Which solvable potential comes closest to the smeared Cornell potential for bottom–charm mesons?

In the continuum in three dimensions, H = −0.4∇² + V(r), in GeV and GeV⁻¹, for a reduced mass of 1.25, with V(r) = −0.6 erf(0.5r)/r + 0.18r. With n radial nodes, bound the levels (n = 0, ℓ = 0), (n = 1, ℓ = 0), (n = 0, ℓ = 2) and (n = 2, ℓ = 0) by pointwise comparison with solvable potentials. Errors, in brackets, are relative to the kinetic energy.

Bounds are rounded outwards (lower ones down, upper ones up). Errors and the gap come from the printed numbers.

Let U be V plus the centrifugal term. If U − W ≥ c everywhere, min–max puts each level above c plus W's level, and U − W ≤ c puts it below. Each c is proved in interval arithmetic, for rounded parameters. Only some of the forms tried are listed. On each side the last is the best, leaving aside any that barely improves on a simpler one. Errors are measured from the middle of the node count's interval.

For n = 0, ℓ = 0, U = −0.6 erf(0.5r)/r + 0.18r, and a validated node count gives 0.29234 < E < 0.29235, with a kinetic energy near 0.219.
- The Coulomb form, W = 0.4[s(s − 1)/r² − b/r], has the level 0.4[−b²/(2n + 2s)²]. With s = 1 and b = 1.33: W = −0.532/r and U − W ≥ 0.3401, tightest at r ≈ 1.5. Adding 0.4[−(1.33/2)²] ≈ −0.1769 gives E ≥ 0.163 (59%).
- The Pöschl–Teller form, W = 0.4[α²s(s − 1)/sinh²(αr) − α²b(b + 1) sech²(αr)], has the level 0.4[−α²(b − s − 2n)²] if b > s + 2n. With α = 0.33, s = 0.96 and b = 4.27: W = −0.001672704/sinh²(0.33r) − 0.980226324 sech²(0.33r) and U − W ≥ 0.76037, tightest at r ≈ 0.76 and 2.5. Adding 0.4[−(0.33·3.31)²] ≈ −0.47725 gives E ≥ 0.2831 (4.2%).
- From below, the search found no gain from moving s away from 1 in the Coulomb form.
- The oscillator form, W = 0.4[s(s − 1)/r² + b²r²], has the level 0.4[b(4n + 2s + 1)]. With s = 1 and b = 0.394: W = 0.0620944r² and U − W ≤ −0.1411, tightest at r ≈ 2.0. Adding 0.4[0.394·3] ≈ 0.4728 gives E ≤ 0.332 (18%).
- The trigonometric Rosen–Morse form, W = 0.4[s(s − 1)α²/sin²(αr) − bα cot(αr)], has the level 0.4[−b²/(2n + 2s)² + α²(n + s)²] inside a wall at π/α. With α = 0.61, s = 1.4 and b = 1.56: W = 0.0833504/sin²(0.61r) − 0.38064 cot(0.61r) and U − W ≤ 0.1635, tightest at r ≈ 0.86 and 2.7. Adding 0.4[0.854² − (1.56/2.8)²] ≈ 0.1676 gives E ≤ 0.332 (18%).
- From above, the search found no gain from moving s away from 1 in the oscillator form.
The gap is 22%. This is how far the two best curves lie from U:
r | 0.48 | 1 | 1.8 | 2.7 | 3.8
probability inside r | 2% | 15% | 52% | 84% | 98%
Pöschl–Teller, below | 0.0161 | 0.0029 | 0.0042 | 0.0010 | 0.0405
trigonometric Rosen–Morse, above | 0.1471 | 0.0052 | 0.0156 | 0.0001 | 0.1438

For n = 1, ℓ = 0, U = −0.6 erf(0.5r)/r + 0.18r, and a validated node count gives 0.7751 < E < 0.7752, with a kinetic energy near 0.361.
- Pöschl–Teller, with α = 0.24, s = 0.95 and b = 7.29: W = −0.0010944/sinh²(0.24r) − 1.392401664 sech²(0.24r) and U − W ≥ 1.192, tightest at r ≈ 0.71 and 4.2. Adding 0.4[−(0.24·4.34)²] ≈ −0.4340 gives E ≥ 0.758 (4.8%).
- Oscillator, with s = 1 and b = 0.281: W = 0.0315844r² and U − W ≤ 0.074, tightest at r ≈ 3.5. Adding 0.4[0.281·7] ≈ 0.7868 gives E ≤ 0.861 (24%).
- Trigonometric Rosen–Morse, with α = 0.4, s = 1.69 and b = 2.93: W = 0.0746304/sin²(0.4r) − 0.4688 cot(0.4r) and U − W ≤ 0.4892, tightest at r ≈ 0.89 and 4.5. Adding 0.4[1.076² − (2.93/5.38)²] ≈ 0.3445 gives E ≤ 0.834 (16%).

For n = 0, ℓ = 2, U = −0.6 erf(0.5r)/r + 0.18r + 2.4/r², and a validated node count gives 0.82375 < E < 0.82376, with a kinetic energy near 0.381.
- Coulomb, with s = 3 and b = 5.75: W = 2.4/r² − 2.3/r and U − W ≥ 1.1116, tightest at r ≈ 3.2. Adding 0.4[−(5.75/6)²] ≈ −0.3674 gives E ≥ 0.744 (21%).
- Pöschl–Teller, with α = 0.19, s = 2.83 and b = 9.48: W = 0.074783316/sinh²(0.19r) − 1.434619776 sech²(0.19r) and U − W ≥ 1.45837, tightest at r ≈ 2.2 and 4.2. Adding 0.4[−(0.19·6.65)²] ≈ −0.638573 gives E ≥ 0.8197 (1.1%).
- Oscillator, with s = 3 and b = 0.281: W = 2.4/r² + 0.0315844r² and U − W ≤ 0.074, tightest at r ≈ 3.5. Adding 0.4[0.281·7] ≈ 0.7868 gives E ≤ 0.861 (9.8%).
- Trigonometric Rosen–Morse, with α = 0.28, s = 3.88 and b = 6.6: W = 0.350429184/sin²(0.28r) − 0.7392 cot(0.28r) and U − W ≤ 0.64644, tightest at r ≈ 2.3 and 4.3. Adding 0.4[1.0864² − (6.6/7.76)²] ≈ 0.18276 gives E ≤ 0.8292 (1.4%).

For n = 2, ℓ = 0, U = −0.6 erf(0.5r)/r + 0.18r, and a validated node count gives 1.1465 < E < 1.1466, with a kinetic energy near 0.468.
- Pöschl–Teller, with α = 0.18, s = 0.92 and b = 11.4: W = −0.000953856/sinh²(0.18r) − 1.8320256 sech²(0.18r) and U − W ≥ 1.6598, tightest at r ≈ 0.77 and 5.9. Adding 0.4[−(0.18·6.48)²] ≈ −0.5442 gives E ≥ 1.115 (6.7%).
- Oscillator, with s = 1 and b = 0.229: W = 0.0209764r² and U − W ≤ 0.256, tightest at r ≈ 4.9. Adding 0.4[0.229·11] ≈ 1.0076 gives E ≤ 1.264 (25%).
- Trigonometric Rosen–Morse, with α = 0.31, s = 1.98 and b = 4.32: W = 0.074588976/sin²(0.31r) − 0.53568 cot(0.31r) and U − W ≤ 0.7395, tightest at r ≈ 1.0 and 6.0. Adding 0.4[1.2338² − (4.32/7.96)²] ≈ 0.4911 gives E ≤ 1.231 (18%).

By these comparisons, the step from (n = 1, ℓ = 0) up to (n = 0, ℓ = 2) is between −0.015 and 0.072, which leaves their order open.